Critical couplings of two, three and many bosons with the attraction (1/r)e^(−r) + r²e^(−4r)

In the 3D continuum (ħ = 1), N bosons have H = Σ pᵢ²/2 − gΣ v(rᵢⱼ), with v = (1/r)e^(−r) + r²e^(−4r). Let g(N) be the infimum of the g at which H takes negative values. Bound g(3), and compare with g(2).

Final and intermediate bounds are rounded outwards (lower ones down, upper ones up), with the terms of ⟨v⟩ rounded down and the closing ranges of g inwards. Gaps come from the printed bounds.

1. Reduction to a pair. Since Σ pᵢ² ≥ Σ (pᵢ − pⱼ)²/N, H is at least 2/N of a sum of two-body Hamiltonians with coupling Ng/2. So g(N) ≥ 2g(2)/N. As v ≥ 0, by Birman and Schwinger 1/g(2) is the largest eigenvalue of the s-wave kernel K = √v(r)·min(r, r′)·√v(r′) on r > 0. No eigenvalue is negative, so the largest lies between tr K²/tr K and √(tr K²) ≤ tr K.

2. The trace. tr K = ∫rv dr = 1 + 3/128 = 131/128, so g(2) ≥ 0.9770 and g(3) ≥ 2·0.9770/3 = 977/1500 ≥ 0.651.

3. The trace of the square. tr K² = 2∫vI dr, where I = ∫₀ʳ s²v ds = 131/128 − (1 + r)e^(−r) − (3/128 + 3r/32 + 3r²/16 + r³/4 + r⁴/4)e^(−4r). The 1/r terms give ∫Σ c·e^(−ar)dr/r = −Σ c ln a, as Σc = 0. Collecting equal exponents, tr K² = 2(−1/2 + 131/4096 − 0.05825 − 297/524288 + ln(2) + (3/128)·ln(5)) ≈ 0.408069. So 1.565 ≤ 1/√(tr K²) ≤ g(2) ≤ tr K/tr K² ≤ 2.509, and g(3) ≥ 2·1.565/3 = 313/300 ≥ 1.043.

4. Three bosons. In exp(−(3/8)(r₁₂ + r₁₃ + r₂₃)), integrating out the third particle gives r₁₂ the density (27r²/56 + 81r³/224 + 81r⁴/896)e^(−3r/2), so ⟨v⟩ ≥ 0.07714 + 0.04628 + 0.01388 + 0.00229 + 0.00156 + 0.00042 = 0.14157. By parts, the kinetic energy for each pair is (3/8)⟨1/r⟩ = 45/224, and ⟨H⟩ < 0 once g⟨v⟩ exceeds it. So g(3) ≤ (45/224)/0.14157 ≤ 1.420.

5. Many bosons. With all in e^(−r), r₁₂ has the density (r²/2 + r³ + 2r⁴/3)e^(−2r), so ⟨v⟩ ≥ 0.05555 + 0.07407 + 0.04938 + 0.00154 + 0.00257 + 0.00171 = 0.18482. The relative kinetic energy is (1/2)(N − 1), against gN(N − 1)⟨v⟩/2. So N·g(N) ≤ 1/0.18482 ≤ 5.411, while step 1 gives N·g(N) ≥ 3.13.

Result: 1.043 ≤ g(3) ≤ 1.420. Relative to the lower bound on g(2), 1.565, the gaps are 49.1% (trace) and 24.1% (trace of the square). For 1.420 < g < 1.565, three bind and two don't. For 0.902 < g < 1.043, six have negative energy and three don't. Numerically g(2) ≈ 1.632 (uncertified).

Second case. N bosons have H = Σ pᵢ²/2 − gΣ v(rᵢⱼ), with v = (1/r)e^(−r) + 8r²e^(−4r).

1. Reduction to a pair. As in the last case.

2. The trace. tr K = ∫rv dr = 1 + 3/16 = 19/16, so g(2) ≥ 0.8421 and g(3) ≥ 2·0.8421/3 ≥ 0.561.

3. The trace of the square. tr K² = 2∫vI dr, where I = ∫₀ʳ s²v ds = 19/16 − (1 + r)e^(−r) − (3/16 + 3r/4 + 3r²/2 + 2r³ + 2r⁴)e^(−4r). Collecting equal exponents, tr K² = 2(−1/2 + 19/64 − 0.466 − 297/8192 + ln(2) + (3/16)·ln(5)) ≈ 0.57907. So 1.314 ≤ 1/√(tr K²) ≤ g(2) ≤ tr K/tr K² ≤ 2.051, and g(3) ≥ 2·1.314/3 = 0.876.

4. Three bosons. In exp(−(3/8)(r₁₂ + r₁₃ + r₂₃)), integrating out the third particle gives r₁₂ the density (27r²/56 + 81r³/224 + 81r⁴/896)e^(−3r/2), so ⟨v⟩ ≥ 0.07714 + 0.04628 + 0.01388 + 0.01839 + 0.01254 + 0.00342 = 0.17165. By parts, the kinetic energy for each pair is (3/8)⟨1/r⟩ = 45/224, and ⟨H⟩ < 0 once g⟨v⟩ exceeds it. So g(3) ≤ (45/224)/0.17165 ≤ 1.171.

5. Many bosons. With all in e^(−r), r₁₂ has the density (r²/2 + r³ + 2r⁴/3)e^(−2r), so ⟨v⟩ ≥ 0.05555 + 0.07407 + 0.04938 + 0.01234 + 0.02057 + 0.01371 = 0.22562. The relative kinetic energy is (1/2)(N − 1), against gN(N − 1)⟨v⟩/2. So N·g(N) ≤ 1/0.22562 ≤ 4.433, while step 1 gives N·g(N) ≥ 2.628.

Result: 0.876 ≤ g(3) ≤ 1.171. Relative to the lower bound on g(2), 1.314, the gaps are 46.4% (trace) and 22.5% (trace of the square). For 1.171 < g < 1.314, three bind and two don't. For 0.739 < g < 0.876, six have negative energy and three don't. Numerically g(2) ≈ 1.361 (uncertified).

Third case. N bosons have H = Σ pᵢ²/2 − gΣ v(rᵢⱼ), with v = (1/r)e^(−r) + 48r²e^(−4r).

1. Reduction to a pair. As in the last case.

2. The trace. tr K = ∫rv dr = 1 + 9/8 = 17/8, so g(2) ≥ 0.4705 and g(3) ≥ 2·0.4705/3 = 941/3000 ≥ 0.3136.

3. The trace of the square. tr K² = 2∫vI dr, where I = ∫₀ʳ s²v ds = 17/8 − (1 + r)e^(−r) − (9/8 + 9r/2 + 9r² + 12r³ + 12r⁴)e^(−4r). Collecting equal exponents, tr K² = 2(−1/2 + 51/16 − 2.796 − 2673/2048 + ln(2) + (9/8)·ln(5)) ≈ 2.1802. So 0.6772 ≤ 1/√(tr K²) ≤ g(2) ≤ tr K/tr K² ≤ 0.9747, and g(3) ≥ 2·0.6772/3 = 1693/3750 ≥ 0.4514.

4. Three bosons. In exp(−(3/8)(r₁₂ + r₁₃ + r₂₃)), integrating out the third particle gives r₁₂ the density (27r²/56 + 81r³/224 + 81r⁴/896)e^(−3r/2), so ⟨v⟩ ≥ 0.07714 + 0.04628 + 0.01388 + 0.11036 + 0.07524 + 0.02052 = 0.34342. By parts, the kinetic energy for each pair is (3/8)⟨1/r⟩ = 45/224, and ⟨H⟩ < 0 once g⟨v⟩ exceeds it. So g(3) ≤ (45/224)/0.34342 ≤ 0.5850.

5. Many bosons. With all in e^(−r), r₁₂ has the density (r²/2 + r³ + 2r⁴/3)e^(−2r), so ⟨v⟩ ≥ 0.05555 + 0.07407 + 0.04938 + 0.07407 + 0.12345 + 0.08230 = 0.45882. The relative kinetic energy is (1/2)(N − 1), against gN(N − 1)⟨v⟩/2. So N·g(N) ≤ 1/0.45882 ≤ 2.180, while step 1 gives N·g(N) ≥ 1.3544.

Result: 0.4514 ≤ g(3) ≤ 0.5850. Relative to the lower bound on g(2), 0.6772, the gaps are 40.1% (trace) and 19.7% (trace of the square). For 0.5850 < g < 0.6772, three bind and two don't. For 0.436 < g < 0.4514, five have negative energy and three don't. Numerically g(2) ≈ 0.6916 (uncertified).